Extended Bose–Hubbard model on the stacked honeycomb lattice at fixed chemical potential: moment bootstrap

Each site of the infinite stacked honeycomb lattice (honeycomb layers directly above one another) holds any number of bosons, n = b†b. A site has 3 in-plane bonds and 2 interlayer bonds.
H = −Σ_in-plane (b_i†b_j + h.c.) − ¼ Σ_interlayer (b_i†b_j + h.c.) + (2/3) Σ_in-plane n_i n_j + (1/6) Σ_interlayer n_i n_j + 3 Σ n_i(n_i − 1) − 6 Σ n_i.
Bound e, the lowest energy per site over all particle numbers.

Bounds and proved ranges are rounded outwards (lower ends down, upper ends up). Gaps come from the rounded bounds.

For a first lower bound, dropping (b_i − b_j)†(b_i − b_j) ≥ 0 and n_i n_j ≥ 0 from every bond leaves 3n(n − 1) − (19/2)n on each site. For n = 0, 1, 2, … this convex function starts 0, −19/2, −13, −21/2, −2, so e ≥ −13.

Trial states give the upper bounds −6.881 from a mean-field product with ⟨n⟩ = 1.36 and |⟨b⟩| = 1.06; −6.968 from a product of clusters of 4 sites.

The bootstrap works with the moments of a large periodic lattice's ground state, which stays a ground state when averaged over the space group, complex conjugation and the global phase. Let 1 be a neighbour of site 0 across an in-plane bond and 2 be a neighbour across an interlayer bond, and average over the choices. Then
e = −6⟨n⟩ + 3⟨b†²b²⟩ − 3⟨b₀†b₁⟩ − ½⟨b₀†b₂⟩ + ⟨n₀n₁⟩ + (1/6)⟨n₀n₂⟩.
Minimizing this under constraints that the ground state obeys gives a lower bound. For any operators O, the matrix ⟨O†O′⟩ is positive (positivity), and ⟨[H, O]⟩ = 0 (stationarity). As no O can lower the energy, the matrix G(O, O′) = ½⟨O†[H, O′] + O′†[H, O]⟩ is positive too (stability). For example,
G(b, b) = 6⟨n⟩ − 6⟨b†²b²⟩ + 3⟨b₀†b₁⟩ + ½⟨b₀†b₂⟩ − 2⟨n₀n₁⟩ − (1/3)⟨n₀n₂⟩
G(b†, b†) = −6 + (25/3)⟨n⟩ + 6⟨b†²b²⟩ − 3⟨b₀†b₁⟩ − ½⟨b₀†b₂⟩ + 2⟨n₀n₁⟩ + (1/3)⟨n₀n₂⟩
G(n, n) = 3⟨b₀†b₁⟩ + ½⟨b₀†b₂⟩
G(b², b²) = 6⟨b†²b²⟩ − 12⟨b†³b³⟩ + 6⟨b₀†²b₀b₁⟩ + ⟨b₀†²b₀b₂⟩ − 4⟨b₀†²b₁†b₀²b₁⟩ − (2/3)⟨b₀†²b₂†b₀²b₂⟩
G(b†b², b†b²) = −12⟨b†³b³⟩ − 6⟨b†⁴b⁴⟩ + 6⟨b₀†²b₀b₁⟩ + ⟨b₀†²b₀b₂⟩ − 2⟨b₀†²b₁†b₀²b₁⟩ − (1/3)⟨b₀†²b₂†b₀²b₂⟩ + 3⟨b₀†³b₀²b₁⟩ + ½⟨b₀†³b₀²b₂⟩ − 2⟨b₀†³b₁†b₀³b₁⟩ − (1/3)⟨b₀†³b₂†b₀³b₂⟩
G(b†², b†²) = −12 + (172/3)⟨n⟩ + 66⟨b†²b²⟩ + 12⟨b†³b³⟩ − 12⟨b₀†b₁⟩ − 2⟨b₀†b₂⟩ + 16⟨n₀n₁⟩ + (8/3)⟨n₀n₂⟩ − 6⟨b₀†²b₀b₁⟩ − ⟨b₀†²b₀b₂⟩ + 4⟨b₀†²b₁†b₀²b₁⟩ + (2/3)⟨b₀†²b₂†b₀²b₂⟩
G(b, b†b²) = −6⟨b†³b³⟩ + 3⟨b₀†²b₀b₁⟩ + ½⟨b₀†²b₀b₂⟩ − 2⟨b₀†²b₁†b₀²b₁⟩ − (1/3)⟨b₀†²b₂†b₀²b₂⟩

The first rung is positivity for the operators 1, b₀², b₀³, and b, b† and n on site 0 and its 5 neighbours. Later rungs add stationarity and stability, which grow with the moments in use, and these groups of operators with their adjoints (not counting any that the first rung has):
hops (10 operators): b_i†b_j, n_j on bonds at site 0
far (28 operators): b within two steps
cubics (52 operators): b_i, n_i b_i, n_i b_j, b_i†b_j² on the hops' bonds
pairs (21 operators): b_i², b_i b_j there
quartics (31 operators): b_i†²b_i², b_i†²b_i b_j, n_i n_j there
integers: ⟨O†(n₀ − m)(n₀ − m − 1)O′⟩ is positive, for m = 0…3 and O of degree 2 or less
Each dual certificate is checked in interval arithmetic. Its residual is controlled by a priori bounds ⟨b†ᵏbᵏ⟩ ≤ 2.6, 4.1, 5.1, 4.8, … for k = 1, 2, …, which follow from G(bᵏ, bᵏ) ≥ 0.

Each row keeps the earlier constraints. Where there was a choice, the first column shows the gap that each candidate would leave, and the best was taken. Gaps to −6.968 are relative to the size of the best trial state's hopping energy, which is 4.00.
gap if added | added | moments | largest matrix | e ≥ | gap | seconds (other candidates excluded)
– | first rung | 13 | 7 | −9.376 | 60% | 0.02
– | stationarity and stability | 37 | 7 | −9.376 | 60% | 0.02
hops 16%, far 60%, cubics 28%, pairs 60%, quartics 50%, integers 49% | hops | 144 | 17 | −7.600 | 16% | 0.08
far 16%, cubics 11%, pairs 13%, quartics 10%, integers 16% | quartics | 314 | 48 | −7.383 | 10% | 0.2
far 10%, cubics 9.6%, pairs 10%, integers 10% | cubics | 913 | 48 | −7.351 | 9.6% | 2
far 7.3%, pairs 9.6%, integers 9.5% | far | 1360 | 48 | −7.261 | 7.3% | 3
pairs 7.3%, integers 7.3% | integers | 1360 | 48 | −7.259 | 7.3% | 4
– | pairs | 1360 | 48 | −7.257 | 7.2% | 7
The last rung has 86 stationarity equations. Its gap is 13% without stability, 11% without hops, 10% without cubics, 9.5% without far, 8.7% without quartics, 7.4% without stationarity, 7.3% without integers and 7.3% without pairs.

Some optimal moments of the first and last rungs follow. They are uncertified, and quantities at an optimum use their unrounded values. Extremizing a moment on the last rung, with the energy held below the best trial state's, proves a range for it. A dash marks a first-rung moment that isn't in e, or a range that wasn't calculated.
moment | first rung | last rung | proved range
⟨n⟩ | 1.50 | 1.38 | 1.24 to 1.49
⟨b†²b²⟩ | 0.75 | 1.03 | 0.73 to 1.26
⟨b₀†b₁⟩ | 1.50 | 1.20 | 0.96 to 1.29
⟨b₀†b₂⟩ | 1.500 | 1.114 | –
⟨n₀n₁⟩ | 2.250 | 1.772 | –
⟨b†³b³⟩ | – | 0.359 | –
At the last optimum, G(b, b†b²)² ≤ G(b, b) G(b†b², b†b²) reads 0.734² ≤ 2.10 × 2.00. The density is strictly between 1 and 2, which excludes a Mott insulator of integer filling. In all, −7.257 ≤ e ≤ −6.968. Fitted to the last rung's moments, the operator A ≈ b₀ + 0.69n₀b₀ − 0.57 Σ_in-plane b_j − 0.14 Σ_interlayer b_j + 0.11n₀ Σ_in-plane b_j − 0.024n₀ Σ_interlayer b_j + 0.052 Σ_in-plane n_j b_j − 0.11 Σ_interlayer n_j b_j has ⟨A†A⟩ = 0.0012 before rounding, against 1.4 for its first term alone, so its square is a nearly tight constraint.

With stationarity, stability, hops, quartics and cubics added, at other chemical potentials:
coefficient of Σ n | e ≥ | trial state's e | ⟨n⟩
−3 | −3.77 | −3.44 | 0.82 to 1.14
−9/2 | −5.43 | −5.06 | 1.01 to 1.33
−15/2 | −9.56 | −9.14 | 1.38 to 1.69
−9 | −12.05 | −11.61 | 1.57 to 1.88